The order of the low levels of two electrons on six charges 2/3 (triangle with its midpoints, R = 2.5 bohr)

Two electrons move in the continuum around fixed point charges: X(1), X(2) and X(3) form an equilateral triangle of side 2R, and X(4), X(5) and X(6) are the midpoints of the sides opposite them, in that order, where R = 2.5. In atomic units Ĥ = h₁ + h₂ + 1/r₁₂, with h = −∇²/2 − (2/3)/r_X(1) − (2/3)/r_X(2) − (2/3)/r_X(3) − (2/3)/r_X(4) − (2/3)/r_X(5) − (2/3)/r_X(6). Energies omit the Coulomb energy among the centres, 9·(4/9)/2.5 + 3·(4/9)/4.33 + 3·(4/9)/5 ≈ 2.175. The point group is D3h, with X(1) at (2.89, 0, 0) and X(4) at (−1.44, 0, 0) and the others placed by symmetry. Levels are numbered 1¹A₁′, 2¹A₁′, … in each sector. How much of their order can be proved?

Bounds are rounded outwards (lower ones down, upper ones up). Gaps come from the printed numbers.

The states of h below −0.375 are counted by the eigenvalues above 1 of its Birman–Schwinger kernel. Expanding that in 1224 Sturmians, with a bound on the rest, shows that eigenvalue number 29 is at most 0.974, so there are only 28: 6×a₁′ + 6×e′ + 3×a₂″ + 3×e″ + a₂′. Gaussian orbitals |i⟩ approximate those, and 2×a₁′ + e′ + e″ more allow for correlation. Bounds on their residuals prove h ≥ Σ eᵢ|i⟩⟨i| − 0.375(1 − P), where P projects on all 34. These are the main ones used below, with their radius about the centre of charge, their mean inverse distance from each kind of centre (which shows where they sit) and their e:

orbital | √⟨r²⟩ | ⟨1/r_X(1)⟩ | ⟨1/r_X(4)⟩ | e
1a₁′ | 1.92 | 0.36 | 0.60 | −1.5558
1e′ | 2.60 | 0.39 | 0.48 | −1.2202
1a₂″ | 2.87 | 0.29 | 0.38 | −0.9411
2a₁′ | 3.46 | 0.39 | 0.37 | −0.9056
2e′ | 3.2 | 0.38 | 0.41 | −0.8867
1e″ | 3.8 | 0.27 | 0.30 | −0.6874
3a₁′ | 4.0 | 0.26 | 0.28 | −0.6810
3e′ | 4.7 | 0.24 | 0.29 | −0.6382

Without repulsion a configuration has its bare energy, the sum of its e. A state with an electron outside P is only known to lie above −1.5558 − 0.375 = −1.9308, a ceiling on every bound from these orbitals. Bazley's projection restores part of the repulsion: by Cauchy–Schwarz, 1/r₁₂ is at least the operator that is (Q r₁₂ Q)⁻¹ on a set Q of configurations and 0 elsewhere, so that replacement lowers every level. Here Q holds all 1156 products, and the true Ĥ in the same space gives upper bounds (50 s). Each gap is relative to the level's distance below the one-electron ion at −1.556.

level | leading configuration (uncertified) | its bare energy | lower | upper | gap
1¹A₁′ | (1a₁′)² 91% | −1.5558 − 1.5558 = −3.1116 | −2.679 | −2.663 | 1.4%
1³E′ | 1a₁′ 1e′ 97% | −1.5558 − 1.2202 = −2.7760 | −2.471 | −2.465 | 0.66%
1¹E′ | 1a₁′ 1e′ 84% | −1.5558 − 1.2202 = −2.7760 | −2.355 | −2.337 | 2.3%
1³A₂″ | 1a₁′ 1a₂″ 95% | −1.5558 − 0.9411 = −2.4969 | −2.193 | −2.184 | 1.4%
1³A₁′ | 1a₁′ 2a₁′ 95% | −1.5558 − 0.9056 = −2.4614 | −2.184 | −2.173 | 1.8%
2¹E′ | (1e′)² 48% | −1.2202 − 1.2202 = −2.4404 | −2.182 | −2.174 | 1.3%
2³E′ | 1a₁′ 2e′ 95% | −1.5558 − 0.8867 = −2.4425 | −2.145 | −2.132 | 2.3%
1¹A₂″ | 1a₁′ 1a₂″ 87% | −1.5558 − 0.9411 = −2.4969 | −2.144 | −2.128 | 2.8%
2¹A₁′ | 1a₁′ 2a₁′ 68% | −1.5558 − 0.9056 = −2.4614 | −2.144 | −2.117 | 4.8%
1³A₂′ | (1e′)² 95% | −1.2202 − 1.2202 = −2.4404 | −2.141 | −2.134 | 1.2%
3¹A₁′ | (1e′)² 58% | −1.2202 − 1.2202 = −2.4404 | −2.055 | −2.037 | 3.7%
3¹E′ | (1e′)² 37% | −1.2202 − 1.2202 = −2.4404 | −2.043 | −2.019 | 5.2%
1¹E″ | 1a₁′ 1e″ 82% | −1.5558 − 0.6874 = −2.2432 | −1.996 | −1.990 | 1.4%
2³A₁′ | 1a₁′ 3a₁′ 90% | −1.5558 − 0.6810 = −2.2368 | −1.993 | −1.986 | 1.6%
1³E″ | 1a₁′ 1e″ 90% | −1.5558 − 0.6874 = −2.2432 | −1.989 | −1.983 | 1.4%
4¹A₁′ | 1a₁′ 3a₁′ 69% | −1.5558 − 0.6810 = −2.2368 | −1.982 | −1.967 | 3.6%
3³E′ | 1a₁′ 3e′ 89% | −1.5558 − 0.6382 = −2.1940 | −1.973 | −1.965 | 2.0%
4¹E′ | 1a₁′ 3e′ 74% | −1.5558 − 0.6382 = −2.1940 | −1.962 | −1.949 | 3.3%

The same calculation puts every other level at −1.931 or above, so exactly 5·1 + 5·2 + 4·3 + 4·6 = 51 states lie lower, counting each level's spin and spatial degeneracy. The proved order is 1¹A₁′ < 1³E′ < 1¹E′ < {1³A₂″, 1³A₁′, 2¹E′} < {2³E′, 1¹A₂″, 2¹A₁′, 1³A₂′} < {3¹A₁′, 3¹E′} < {1¹E″, 2³A₁′, 1³E″} < {4¹A₁′, 3³E′} < 4¹E′, with chains of overlapping enclosures in braces. Within braces, 1³A₂″ lies below 2¹E′; 1¹E″ lies below 1³E″. Repulsion puts 1³A₁′ below 1¹A₂″, although 1a₁′ 2a₁′ starts 0.0355 above 1a₁′ 1a₂″.

Separate Temple–Lehmann bounds with correlated Gaussians narrow 1¹A₁′ to [−2.6668888, −2.6668734], 1³E′ to [−2.466165, −2.466058] and 1¹E′ to [−2.342294, −2.341836].

Where one configuration makes up at least half of both a triplet and a singlet of the same symmetry, the best of these enclosures test Hund's rule. The means are those of the pure configuration in each spin:

configuration | levels | ⟨r₁₂⟩ | ⟨1/r₁₂⟩ | singlet − triplet | lower level
1a₁′ 1e′ | 1³E′, 1¹E′ | 3.47, 2.51 | 0.329, 0.521 | [0.123764, 0.124329] | triplet
1a₁′ 1a₂″ | 1³A₂″, 1¹A₂″ | 3.45, 2.97 | 0.334, 0.429 | [0.040, 0.065] | triplet
1a₁′ 2a₁′ | 1³A₁′, 2¹A₁′ | 3.74, 3.56 | 0.306, 0.402 | [0.029, 0.067] | triplet
1a₁′ 3a₁′ | 2³A₁′, 4¹A₁′ | 4.22, 4.18 | 0.272, 0.292 | [0.004, 0.026] | triplet
1a₁′ 1e″ | 1³E″, 1¹E″ | 4.05, 4.01 | 0.285, 0.308 | [−0.013, −0.001] | singlet
1a₁′ 3e′ | 3³E′, 4¹E′ | 4.79, 4.74 | 0.250, 0.287 | [0.003, 0.024] | triplet